Stability against breakup of a biexciton with hole mass 3 and electron masses 1.5 and 1

Four point charges move in continuous three-dimensional space, with H = Σ pᵢ²/2mᵢ + Σᵢ<ⱼ qᵢqⱼ/rᵢⱼ and ħ = 1. Particles 1 to 4 have charges +1, +1, −1, −1 and masses 3, 3, 1.5, 1. E is the bottom of the spectrum, at zero total momentum, with identical particles symmetric in space. Labels such as 13 name groups of particles. Is there a bound state, and by how much?

All bounds are rounded outwards (lower ones down, upper ones up), with T and the required −V rounded up. Percentages come from the printed numbers and, except the first trial function's, are rounded down.

By the HVZ theorem the continuum starts at the lowest breakup into two fragments. A trial energy proves binding only against lower bounds on those. A fragment with no attraction counts as 0, and a pair with attraction −g/r and ν = 1/mᵢ + 1/mⱼ has −g²/(2ν). Triples are bounded below by a verified local energy (Barta) or by their pairs. Upper bounds come from Gaussians or from their own breakups. Rounded outwards:
13, 23: g = 1, ν = 1, energy −0.5
14, 24: g = 1, ν = 4/3, energy −0.375
123: [−0.53174, −0.52902], at least 5.8% below its pair 13
124: [−0.40201, −0.40026], at least 6.7% below its pair 14
134, 234: [−0.50085, −0.50000], not shown to be below its pair 13

The breakups, up to symmetry, are:
fragments | their charges | energy
13 + 24 | 0, 0 | −0.875
123 + 4 | +1, −1 | [−0.53174, −0.52902]
134 + 2 | −1, +1 | [−0.50085, −0.50000]
124 + 3 | +1, −1 | [−0.40201, −0.40026]
12 + 34 | +2, −2 | 0
The lowest is 13 + 24.

A first trial function is exp(−Σ aᵢⱼrᵢⱼ²), with a₁₃ = a₂₃ = 0.13, a₁₄ = a₂₄ = 0.065 and the rest zero. Its kinetic energy is (3/2)Σaν ≈ (3/2)(2 × 0.13 × 1 + 2 × 0.065 × 4/3) ≈ 0.650. Each ⟨1/r⟩ is √(8/(πΩ)), where Ω is the pair's resistance in a network of conductances aᵢⱼ: Ω₁₂ = 10.26, Ω₁₃ = Ω₂₃ = 6.410, Ω₁₄ = Ω₂₄ = 10.26, Ω₃₄ = 11.54. The potential energy is 0.4982 − 2 × 0.6303 − 2 × 0.4982 + 0.4698 ≈ −1.289. The total, about −0.639, is 27% short of −0.87500.

Sums of such Gaussians, symmetrized and with every aᵢⱼ locally optimized as a random search adds terms, under a growing cap on their widths, give in ball arithmetic the upper bounds U. Margins are relative, and rounded down.
Gaussians | U | margin below −0.87500 | seconds
1 | −0.744 | −15.0% | 0.03
3 | −0.854 | −2.40% | 0.09
8 | −0.893 | 2.05% | 0.3
20 | −0.90712 | 3.67% | 0.8
60 | −0.91008 | 4.00% | 2.9
200 | −0.91032 | 4.03% | 13

U first passes −0.87500 with eight Gaussians. The system is bound, by at least 0.0353. A separate splitting of H into triples gives E ≥ −1.0344, so the binding energy is at most 0.160.

In the last trial state (⟨1/r⟩ is rounded so as to raise the energy, and ⟨r⟩ is uncertified):
pairs | qᵢqⱼ | ⟨1/r⟩ | ⟨r⟩ | ⟨r⟩ of the pair alone
12 | +1 | 0.41789 | 3.07 | –
13, 23 | −1 | 0.73038 | 2.28 | 1.50
14, 24 | −1 | 0.58404 | 2.66 | 2.00
34 | +1 | 0.39034 | 3.39 | –
Its potential energy is thus V ≤ −1.8206, and its kinetic energy is found to be T ≤ 0.42961/m₁ + 0.42961/m₂ + 0.50786/m₃ + 0.28536/m₄. For other masses the same state, best dilated, gives E ≤ −V²/(4T). That proves binding if it's below each breakup whose fragments don't have opposite charges, since a 1/r tail binds any that do. For example:
change | T | E ≤ | those breakups ≥ | verdict
m₁ × 0.8 | 0.94615 | −0.8758 | −0.8530 (14 + 23) | bound
m₁ × 1.25 | 0.88170 | −0.9398 | −0.9108 (13 + 24) | bound
m₃ × 0.8 | 0.99499 | −0.8328 | −0.8036 (13 + 24) | bound
m₃ × 1.25 | 0.84263 | −0.9834 | −0.9520 (13 + 24) | bound
m₄ × 0.8 | 0.98168 | −0.8441 | −0.8158 (13 + 24) | bound
m₄ × 1.25 | 0.85327 | −0.9711 | −0.9412 (13 + 24) | bound
m₁ and m₂ × 0.8 | 0.98195 | −0.8438 | −0.8145 (13 + 24) | bound
m₁ and m₂ × 1.25 | 0.85306 | −0.9713 | −0.9305 (13 + 24) | bound
At the original masses it's enough that −V ≥ 1.7850 > √(4 × 0.91034 × 0.87500). The repulsions add up to at most 0.8083 and can only raise thresholds, so they could all be 4.4% stronger.

Suppose that only one level of the trial state's symmetry lay below ρ = −0.87500, which isn't proved. With the state's variance of 0.0173 and ρ − U ≥ 0.0353, Temple's inequality would give E ≥ −0.9103223 − 0.0173/0.0353 ≥ −1.401, no better than −1.0344. A further calculation, which weights the residual by the inverse kinetic energy (Lehmann and Goerisch), would give −0.910831. Without the hypothesis, this shows only that some level lies between that value and ρ.